Frustrating spins 1/2 on an 11-site fragment of the kagome lattice

All 11 sites have spin s = 1/2. H = Σ J Sᵢ·Sⱼ over 14 bonds:
J = 1 on 1–3, 2–3, 3–5, 4–8, 5–6, 5–8, 6–7, 6–9, 8–11, 10–11
J = x on 1–2, 3–6, 4–5, 7–9
As x rises from 0, bound the first point x* at which the ground state's total spin changes.

Bounds are rounded outwards (lower ones down, upper ones up), and the intercepts and slopes of the states' lines are rounded up. Percentages come from the printed bounds.

Write H = A + xB. For x ≤ 0, Lieb–Mattis applies to the sublattices {1,2,4,5,7,9,11} and {3,6,8,10}, of spins 7×1/2 = 7/2 and 4×1/2 = 2, so S = 3/2. Let E be the lowest energy with S = 3/2, and F that of the other 5 sectors. Certified diagonalization (<0.1 s) gives, at x = 0:
S | multiplets | energy ≥ | slope ⟨B⟩ ≤
1/2 | 132 | −4.067 | 0.719
3/2 | 165 | −4.219 | 0.823
5/2 | 110 | −3.498 | 0.830
7/2 | 44 | −1.819 | 0.919
9/2 | 10 | −0.011 | 0.868
The one sector left out has energy ≥ 2.499.

Split B into solvable pieces:
  S₁·S₂ ≥ −(1/2)×(1/2 + 1) = −0.75; likewise S₇·S₉
  S₃·S₆ ≥ −(1/2)×(1/2 + 1) = −0.75
  S₄·S₅ ≥ −(1/2)×(1/2 + 1) = −0.75
So B ≥ −2×0.75 − 0.75 − 0.75 = −3. By Weyl, F ≥ −4.067 − 3x while E's state at x = 0 gives E ≤ −4.218 + 0.823x, so x* ≥ 0.151/3.823 ≥ 0.0394.

E and F are concave, so they lie above their chords and below their states' lines ⟨A⟩ + x⟨B⟩. The spin holds while one of E's lines is under F's chords, and has changed once one of F's lines is under E's chords. A coarse scan first finds the spin changed at x = 1, so start there.
x = 1: E ≥ −3.634 with line −2.292 − 1.34x, and F ≥ −4.001 (S = 1/2) with line −0.999 − 2.999x.
  −4.218 + 0.823x minus F's chord is −0.151 at 0 and 0.606 at 1, so x* ≥ 1×0.151/0.757 ≥ 0.19.
  −0.999 − 2.999x minus E's chord is 3.22 at 0 and −0.364 at 1, so x* ≤ 1×3.22/3.584 ≤ 0.90.
x = 0.5: E ≥ −3.827 with line −4.194 + 0.737x, and F ≥ −3.727 (S = 1/2) with line −4.045 + 0.639x.
  [0, 0.5] is safe: at worst, at 0.5, −3.825 < −3.727.
  −4.194 + 0.737x minus F's chord is −0.0985 at 0.5 and 0.544 at 1, so x* ≥ 0.5 + 0.5×0.0985/0.6425 ≥ 0.57.
x = 0.7: E ≥ −3.686 with line −4.149 + 0.663x, and F ≥ −3.749 (S = 1/2) with line −3.493 − 0.364x.
  −4.149 + 0.663x minus F's chord is −0.0905 at 0.5 and 0.0641 at 0.7, so x* ≥ 0.5 + 0.2×0.0905/0.1546 ≥ 0.617.
  −3.493 − 0.364x minus E's chord is 0.152 at 0.5 and −0.0618 at 0.7, so x* ≤ 0.5 + 0.2×0.152/0.2138 ≤ 0.643.
x = 0.63: E ≥ −3.7332 with line −4.1709 + 0.6951x, and F ≥ −3.724 (S = 1/2) with line −3.5143 − 0.3326x.
  [0.5, 0.63] is safe: at worst, at 0.63, −3.732 < −3.724.
  −4.1709 + 0.6951x minus F's chord is −0.008987 at 0.63 and 0.06467 at 0.7, so x* ≥ 0.63 + 0.07×0.008987/0.073657 ≥ 0.6385.
  −3.5143 − 0.3326x minus E's chord is 0.009362 at 0.63 and −0.06112 at 0.7, so x* ≤ 0.63 + 0.07×0.009362/0.070482 ≤ 0.6393.

So 0.6385 ≤ x* ≤ 0.6393. The width is 0.13% of the lower end, and Weyl's bound reached 6.2% of that end. To first order in x, S = 1/2 would cross at (−4.067 + 4.219)/(0.823 − 0.719) ≈ 1.46. Classical spins start to cant near 0.500. Further diagonalization finds a ground state with S = 1/2 at x = 0.641, 1, 1.5, 2, 3, 5 and 10.